A sum of squares for the Ising model in a tilted field on an infinite chain with second-neighbour bonds

Each site has a spin ½ with Pauli matrices X, Y, Z, and a string is a product of these. H is the sum of h over all shifts of the site numbers. Enclose the ground-state energy per site, e₀, for
  (a) h = −Z₁Z₂ − Z₁Z₃ − X₁ − 2Z₁
  (b) h = −4Z₁Z₂ − 3Z₁Z₃ − 2X₁ − Z₁
  (c) h = 2Z₁Z₂ + 2Z₁Z₃ − 5X₁ − Z₁

Bounds are rounded outwards (lower ones down, upper ones up). Unless stated otherwise, percentages come from the rounded numbers as printed.

(a) Giving each term its own lowest eigenvalue, e₀ ≥ −5. The aim is to write the energy as a constant plus squares A†A, whose means cannot be negative. H is unchanged by shifts. Average the ground state over them, and write ≃ between operators that then have equal means. In A†A, two strings with real coefficients leave a cross term only if they commute, and a relative factor i reverses that. Take
  A₁ = 4 − 4Z₁Z₃ − X₁ + iZ₁Y₃
    A₁†A₁ = 34 − 32Z₁Z₃ − 8X₁ − 8X₃ − 2Y₁Y₃ ≃ 34 − 32Z₁Z₃ − 16X₁ − 2Y₁Y₃
  A₂ = 7 − 10Z₁ + 3Z₂ + 2iY₁ + iY₃ − iZ₁Y₃
    A₂†A₂ = 164 − 142Z₁ + 42Z₂ − 60Z₁Z₂ − 40X₁ + 4Y₁Y₃ ≃ 164 − 100Z₁ − 60Z₁Z₂ − 40X₁ + 4Y₁Y₃
Let W = 2A₁†A₁ + A₂†A₂, and compare it with the energy term by term:
operator | coefficient in W | in 72h
Z₁Z₂ | −60 | −72
Z₁Z₃ | 2·(−32) = −64 | −72
X₁ | 2·(−16) − 40 = −72 | −72
Z₁ | −100 | −144
Y₁Y₃ | 2·(−2) + 4 = 0 | 0
1 | 2·34 + 164 = 232 | 0
So 72h ≃ W − 232 − 12Z₁Z₂ − 8Z₁Z₃ − 44Z₁. As ⟨W⟩ ≥ 0 and no string's mean exceeds 1 in size, e₀ ≥ (−232 − 12 − 8 − 44)/72 = −37/9 ≥ −4.1112.

For an upper bound, start from the state with Z₁ = Z₂ = 1, repeated every two sites. With c = cos θ and s = sin θ, U = exp(iθG/2) has U†PU = cP + i·sPG if P anticommutes with G. Apply U, with all its repeats, in turn for
  G = Y₁, c₁ = 40/41, s₁ = −9/41
  G = Y₂, c₂ = 40/41, s₂ = −9/41
Only products of the fixed strings have nonzero means in the starting state, so ⟨Z₁Z₂⟩ = ⟨Z₂Z₃⟩ = c₁c₂ = 1600/1681, ⟨Z₁Z₃⟩ = c₁² = 1600/1681, ⟨X₁⟩ = −s₁ = 9/41, ⟨Z₁⟩ = c₁ = 40/41, ⟨Z₂Z₄⟩ = c₂² = 1600/1681, ⟨X₂⟩ = −s₂ = 9/41, ⟨Z₂⟩ = c₂ = 40/41. The terms of h and of its shift by 1 give e₀ ≤ [−1600/1681 − 1600/1681 − 9/41 − 2·(40/41) − 1600/1681 − 1600/1681 − 9/41 − 2·(40/41)]/2 = −6849/1681 ≤ −4.0743.

Hence −4.1112 ≤ e₀ ≤ −4.0743, a gap of 0.91% of the trial energy's depth below the spectrum's mean (at 0). A ring of 12 sites gives −4.083 (uncertified). Of the unrounded lower bound's slack in that ring, in shares rounded to add up, the squares in turn hold 23%, 19%, and the leftover terms 58%.

(b) Term by term, e₀ ≥ −10. Average as before. Take
  A₁ = 10 − 3Z₁Z₃ − 6Z₃Z₄ − 6X₃ − 4iZ₂Y₃ + iZ₃Y₄
    A₁†A₁ = 198 − 60Z₁Z₃ − 120Z₃Z₄ − 120X₃ + 36Z₁Z₄ + 24Z₁Z₂X₃ + 48Z₂X₃Z₄ − 12X₄ − 48Z₂Z₃ − 12Y₃Y₄ ≃ 198 − 60Z₁Z₃ − 168Z₁Z₂ − 132X₁ + 36Z₁Z₄ + 24Z₁Z₂X₃ + 48Z₁X₂Z₃ − 12Y₁Y₂
  A₂ = 3 − 4Z₁Z₃ + 2X₂ + 2iY₂ + iZ₂Y₃
    A₂†A₂ = 34 − 24Z₁Z₃ + 12X₂ − 16Z₁X₂Z₃ − 8Z₁Z₂X₃ − 8Z₂ + 4Y₂Y₃ ≃ 34 − 24Z₁Z₃ + 12X₁ − 16Z₁X₂Z₃ − 8Z₁Z₂X₃ − 8Z₁ + 4Y₁Y₂
Let W = A₁†A₁ + 3A₂†A₂:
operator | in W | in 48h
Z₁Z₂ | −168 | −192
Z₁Z₃ | −60 + 3·(−24) = −132 | −144
X₁ | −132 + 3·12 = −96 | −96
Z₁ | 3·(−8) = −24 | −48
Z₁Z₄ | 36 | 0
Z₁Z₂X₃ | 24 + 3·(−8) = 0 | 0
Z₁X₂Z₃ | 48 + 3·(−16) = 0 | 0
Y₁Y₂ | −12 + 3·4 = 0 | 0
1 | 198 + 3·34 = 300 | 0
So 48h ≃ W − 300 − 24Z₁Z₂ − 12Z₁Z₃ − 24Z₁ − 36Z₁Z₄. Thus e₀ ≥ (−300 − 24 − 12 − 24 − 36)/48 = −33/4 = −8.25.

For an upper bound, take the state (unnormalized, with Z = 1 on ↑), repeated every two sites:
  |↑↑⟩ on sites 1 and 2, with ⟨X₁⟩ = ⟨X₂⟩ = 0, ⟨Z₁⟩ = ⟨Z₂⟩ = ⟨Z₁Z₂⟩ = 1
A term's mean is the product of its parts' means in the blocks. The terms of h and of its shift by 1 give e₀ ≤ [−4 − 3 − 1 − 4 − 3 − 1]/2 = −8.

Hence −8.25 ≤ e₀ ≤ −8, a gap of 3.1% of the trial energy's depth below the spectrum's mean (at 0). A ring of 12 sites gives −8.133. The squares hold 22%, 51%, and the leftover terms 27%.

(c) Term by term, e₀ ≥ −10. Average as before. Take
  A₁ = 9 + 3Z₂Z₃ + 3Z₂Z₄ − 8X₂ − Z₂ + 2iY₁Z₂ − 2iZ₂Y₃
    A₁†A₁ = 172 + 54Z₂Z₃ + 54Z₂Z₄ − 144X₂ − 18Z₂ + 18Z₃Z₄ − 6Z₃ − 12X₃ − 6Z₄ − 32Y₁Y₂ + 32Y₂Y₃ − 8Y₁Y₃ ≃ 172 + 72Z₁Z₂ + 54Z₁Z₃ − 156X₁ − 30Z₁ − 8Y₁Y₃
  A₂ = 7 + 6Z₁Z₃ − 5X₃ − Z₃ − 4iY₁Z₃
    A₂†A₂ = 127 + 84Z₁Z₃ − 70X₃ − 14Z₃ − 12Z₁ − 48X₁ + 40Y₁Y₃ ≃ 127 + 84Z₁Z₃ − 118X₁ − 26Z₁ + 40Y₁Y₃
Let W = 5A₁†A₁ + A₂†A₂:
operator | in W | in 180h
Z₁Z₂ | 5·72 = 360 | 360
Z₁Z₃ | 5·54 + 84 = 354 | 360
X₁ | 5·(−156) − 118 = −898 | −900
Z₁ | 5·(−30) − 26 = −176 | −180
Y₁Y₃ | 5·(−8) + 40 = 0 | 0
1 | 5·172 + 127 = 987 | 0
So 180h ≃ W − 987 + 6Z₁Z₃ − 2X₁ − 4Z₁. Thus e₀ ≥ (−987 − 6 − 2 − 4)/180 = −5.55.

For an upper bound, take the state, repeated every two sites:
  6|↑↑⟩ + 7|↑↓⟩ + 7|↓↑⟩ + 5|↓↓⟩ on sites 2 and 3, with ⟨X₂⟩ = ⟨X₃⟩ = 154/159, ⟨Z₂⟩ = ⟨Z₃⟩ = 11/159, ⟨Z₂Z₃⟩ = −37/159
The terms of h and of its shift by 1 give e₀ ≤ [2·(11/159)·(11/159) + 2·(11/159)·(11/159) − 5·(154/159) − 11/159 + 2·(−37/159) + 2·(11/159)·(11/159) − 5·(154/159) − 11/159]/2 ≤ −5.1302.

Hence −5.55 ≤ e₀ ≤ −5.1302, a gap of 8.2% of the trial energy's depth below the spectrum's mean (at 0). A ring of 12 sites gives −5.354. The squares hold 57%, 18%, and the leftover terms 25%.